Certifying the spin gap of a seven-site cluster with 12 bonds in the Hubbard model

The seven sites have one orbital each, and the 12 bonds are 1–2–3–4–5, 1–3, 1–4, 1–6, 2–4, 2–7, 3–5, 4–6 and 4–7. The Hamiltonian is H = −t Σ hᵢⱼ + U Σ nᵢ↑nᵢ↓, where hᵢⱼ = Σσ (c†ᵢσ cⱼσ + h.c.) hops along a bond. Here t = −1 and U = 2, so energies are in units of |t|.

For five electrons in this finite lattice model, E(S) is the lowest energy with total spin S. Which spin lies lowest, and by how much?

Bounds are rounded outwards (lower ones down, upper ones up). Gaps and percentages come from the rounded numbers.

The one-electron levels are −1.828, −1.618 (twice), 0, 0.618 (twice) and 3.828, so five free electrons leave an open shell, with three in the two orbitals at −1.618.

S | multiplets | free electrons | E(S) ≤ (numerical eigenvector)
1/2 | 490 | −8.51 | −7.075
3/2 | 224 | −6.89 | −5.928
5/2 | 21 | −4.45 | −4.446

The trial states suggest Δ = E(3/2) − E(1/2) ≈ 1.147, but a positive lower bound on Δ needs a lower bound on E(3/2) above −7.075. We minimize ⟨H⟩ over moments for which ⟨A†B⟩ is a positive semidefinite matrix, and verify the dual solution in interval arithmetic. The sector enters as ⟨A†Z⟩ = 0 for Z = Σnᵢ − 5 and the total Sᶻ − S and S⁺, which annihilate a multiplet's top state. Operators that lead to an impossible sector are set to annihilate the state. Moments are averaged over the six permutations of the sites that preserve H. Rung 0 draws A and B from 1, cᵢσ, nᵢ, nᵢ↑nᵢ↓, cᵢ↑cᵢ↓ and the spins Sᵢ, and each later rung adds a family, all together with adjoints, spin-rotated images and i ↔ j.

rung | added | moments | seconds | E(1/2) ≥ | E(3/2) ≥ | Δ ≥ | Δ ≤
0 | – | 81 and 81 | 0.08 | −8.473 | −6.795 | 0.280 | 2.545
1 | nᵢ↓cᵢ↑ on the 7 sites | 113 and 113 | 0.09 | −7.475 | −6.209 | 0.866 | 1.547
2 | Sᶻᵢcⱼ↑ + S⁻ᵢcⱼ↓ on the 12 bonds | 302 and 302 | 0.6 | −7.248 | −6.106 | 0.969 | 1.320
3 | Sᶻᵢcₖ↑ + S⁻ᵢcₖ↓ on the 9 pairs i, k two bonds apart | 519 and 519 | 1.5 | −7.172 | −6.050 | 1.025 | 1.244
4 | c†ᵢσ cⱼσ′ and cᵢσ cⱼσ′ on the 12 bonds | 663 and 663 | 2.3 | −7.153 | −5.970 | 1.105 | 1.225
5 | nᵢcⱼ↑ on the 12 bonds | 930 and 930 | 6.7 | −7.139 | −5.953 | 1.122 | 1.211
6 | c†ⱼ↓cᵢ↑cᵢ↓ on the 12 bonds | 1271 and 1271 | 9.3 | −7.108 | −5.937 | 1.138 | 1.180

Rung 0 is the first to prove Δ > 0, and the last bracket is 3.7% as wide as the expected gap. For the other spins, a certified diagonalization gives E(5/2) ≥ −4.447. So the ground state is a doublet, and these bounds put every other spin at least 1.138 higher. Here the sectors are small enough for verified Cholesky factorizations of H − E. With the numerical eigenvectors they give −7.0752 ≤ E(1/2) ≤ −7.0751 and −5.9282 ≤ E(3/2) ≤ −5.9281, so 1.1469 ≤ Δ ≤ 1.1471. The differences of each rung's two lower bounds, 1.266, 1.142, 1.122, 1.183, 1.186 and 1.171 from rung 1 on, are only estimates. At rung 6, a rotation-invariant mixture with only ⟨S²⟩ ≥ 15/4 has 570 moments and gives E(3/2) ≥ −6.473, a loss of 0.536. Keeping Sᶻ = 3/2 but dropping the condition on S⁺ gives −5.937, with no loss at these digits.

Some uncertified moments at rung 6, beside the symmetry-averaged trial states', are:

moment | S = 1/2, optimum | S = 1/2, trial | S = 3/2, optimum | S = 3/2, trial
⟨Sᶻ₁⟩ | 0.125 | 0.128 | 0.330 | 0.337
⟨Sᶻ₄⟩ | 0.001 | −0.006 | 0.123 | 0.111
⟨Sᶻ₅⟩ | 0.041 | 0.040 | 0.129 | 0.125
⟨h₁₂⟩ | −0.636 | −0.639 | −0.185 | −0.169
⟨h₁₄⟩ | −0.258 | −0.253 | −0.539 | −0.549
⟨h₁₆⟩ | −0.747 | −0.749 | −0.686 | −0.678
⟨h₄₅⟩ | −1.061 | −1.076 | −0.793 | −0.815
electrons per orbital at −1.828 | 1.911 | 1.929 | 1.845 | 1.886
electrons per orbital at −1.618 | 1.455 | 1.455 | 1.039 | 1.020
electrons per orbital at 0.000 | 0.095 | 0.090 | 0.948 | 0.962
electrons per orbital at 0.618 | 0.035 | 0.028 | 0.057 | 0.049
electrons per orbital at 3.828 | 0.014 | 0.014 | 0.015 | 0.014

For other values of U the first rungs give these lower bounds on Δ.

U | E(1/2) ≤ | E(3/2) ≤ | difference | rung 1 | rung 2 | rung 3 | rung 4 | rung 5 | rung 6
−8 | −20.555 | −13.784 | 6.771 | 6.241 | 6.331 | 6.363 | 6.582 | 6.628 | 6.716
−2 | −10.748 | −8.341 | 2.407 | 2.207 | 2.264 | 2.284 | 2.377 | 2.388 | 2.402
1 | −7.696 | −6.343 | 1.353 | 1.274 | 1.300 | 1.323 | 1.346 | 1.349 | 1.352
4 | −6.263 | −5.414 | 0.849 | 0.210 | 0.467 | 0.550 | 0.679 | 0.730 | 0.769
8 | −5.511 | −4.982 | 0.529 | −0.405 | 0.000 | 0.088 | 0.205 | 0.288 | 0.332
16 | −5.012 | −4.716 | 0.296 | −0.800 | −0.298 | −0.215 | −0.122 | −0.022 | 0.035